Ground-state phase diagram of the 3-state Potts model on the hexagonal lattice of chains

The infinite hexagonal lattice of chains consists of the integer points (x, y, z), with metric R² = 3x² + 3xy + 3y² + 2z². Each site has one of 3 colours s, and H = Σ J δ(sᵢ, sⱼ), counting each pair once, with couplings labelled by symmetry class.

class | R² | example | pairs per site
1 | 2 | (0,0,0) to (0,0,1) | 1
2 | 3 | (0,0,0) to (1,0,0) | 3
5 | 9 | (0,0,0) to (1,1,0) | 3

Bound the ground-state energy per site, E₀, for all real J₁, J₂ and J₅.

With spatial averages P = ⟨δ(sᵢ, sⱼ)⟩, the energy per site is E = J₁P₁ + 3J₂P₂ + 3J₅P₅. An inequality that holds in every state of a small cluster can be averaged over all the cluster's symmetry images. That makes it a linear constraint on these moments in any configuration, periodic or not. Below, a, b, c, … are the values on a cluster's sites, in order, and brackets give the classes of their pairs.

On the triangle a (0,0,0), b (1,0,0), c (1,1,0) [ab, bc in class 2; ac in 5], weights 1, −1, 1 give ⟨Σ N²⟩ = 3 − 4P₂ + 2P₅ ≥ 1, or L₁ = 1 − 2P₂ + P₅ ≥ 0. Here N is the total weight of the sites of one colour, and 3 integers with a given sum have the least Σ N² when as equal as possible.
On the centred triangle a (1,−1,0), b (−1,0,0), c (0,0,0), d (0,1,0) [ac, bc, cd in 2; ab, ad, bd in 5], unit weights give ⟨Σ N²⟩ = 4 + 6P₂ + 6P₅ ≥ 4+1+1, or L₂ = −1 + 3P₂ + 3P₅ ≥ 0.
On the rhombus a (0,0,0), b (1,0,0), c (0,1,0), d (1,1,0) [ab, ac, bc, bd, cd in 2; ad in 5], unit weights give ⟨Σ N²⟩ = 4 + 10P₂ + 2P₅ ≥ 4+1+1, or L₃ = −1 + 5P₂ + P₅ ≥ 0.
On the sites of L₂, weights 1, 1, −1, 1 give ⟨Σ N²⟩ = 4 − 6P₂ + 6P₅ ≥ 1+1, or L₄ = 1 − 3P₂ + 3P₅ ≥ 0.

These, with the obvious P₁ ≥ 0, 1 − P₁ ≥ 0 and 1 − P₅ ≥ 0, enclose a polytope with 10 vertices. As E is linear, its least value at a vertex bounds E₀ from below.

vertex | k with Lₖ = 0 | P₁ | P₂ | P₅ | E
I | 1 | 1 | 1 | 1 | J₁ + 3J₂ + 3J₅
II | 1 | 0 | 1 | 1 | 3J₂ + 3J₅
III | 2, 4 | 1 | 1/3 | 0 | J₁ + J₂
IV | 3 | 1 | 0 | 1 | J₁ + 3J₅
V | 2, 4 | 0 | 1/3 | 0 | J₂
VI | 3 | 0 | 0 | 1 | 3J₅
VII | 1, 4 | 1 | 2/3 | 1/3 | J₁ + 2J₂ + J₅
VIII | 2, 3 | 1 | 1/6 | 1/6 | (2J₁ + J₂ + J₅)/2
IX | 1, 4 | 0 | 2/3 | 1/3 | 2J₂ + J₅
X | 2, 3 | 0 | 1/6 | 1/6 | (J₂ + J₅)/2

Periodic structures realize these:
I: colour 1 everywhere.
II: colour 1 where z ≡ 0 mod 2; otherwise colour 2 (2-site cell).
III: colour 1 where y ≡ 0 mod 3; colour 2 for 1; otherwise colour 3 (3-site cell).
IV: colour 1 where x − y ≡ 0 mod 3; colour 2 for 2; otherwise colour 3 (3-site cell).
V: colour 1 where y − z ≡ 0 mod 3; colour 2 for 1; otherwise colour 3 (3-site cell).
VI: colour 1 where x − y − z ≡ 0 mod 3; colour 2 for 2; otherwise colour 3 (3-site cell).
VII: colour 1 where y ≡ 0, 1 mod 4; otherwise colour 2 (4-site cell).
VIII: colour 1 at (0,0,0); colour 2 at (1,1,0); otherwise colour 3, with periods (0,0,1), (2,0,0), (0,2,0) (4-site cell).
IX: colour 1 where y + 2z ≡ 0, 1 mod 4; otherwise colour 2 (4-site cell).
X: colour 1 at (0,0,0); colour 2 at (0,1,0); otherwise colour 3, with periods (1,0,1), (1,0,−1), (−1,2,1) (4-site cell).

As all 10 are realized, the bound is always exact. A realized vertex is a ground state wherever no adjacent vertex (in brackets) is lower, for example:
IV: J₂ ≥ 0 (I), J₁ ≤ 0 (VI), J₂ ≥ 5J₅ (VIII).
V: J₁ ≥ 0 (III), J₂ + J₅ ≥ 0 (IX), J₅ ≥ J₂ (X).
VI: J₂ ≥ 0 (II), J₁ ≥ 0 (IV), J₂ ≥ 5J₅ (X).
VII: J₂ + 2J₅ ≥ 0 (I), J₂ + J₅ ≤ 0 (III), J₁ ≤ 0 (IX).
VIII: J₂ ≥ J₅ (III), 5J₅ ≥ J₂ (IV), J₁ ≤ 0 (X).
IX: J₂ + 2J₅ ≥ 0 (II), J₂ + J₅ ≤ 0 (V), J₁ ≥ 0 (VII).
X: J₂ ≥ J₅ (V), 5J₅ ≥ J₂ (VI), J₁ ≥ 0 (VIII).

The last table starts from the box in which each moment has its own range, and admits the Lₖ by cluster size. It counts the region's vertices and those that a structure realizes. The searches whose results were kept took 0.2 s.

inequalities | vertices | realized | relative volume
none | 8 | 4 | 1.64
up to 3 sites | 8 | 4 | 1.23
up to 4 sites | 10 | 10 | 1.00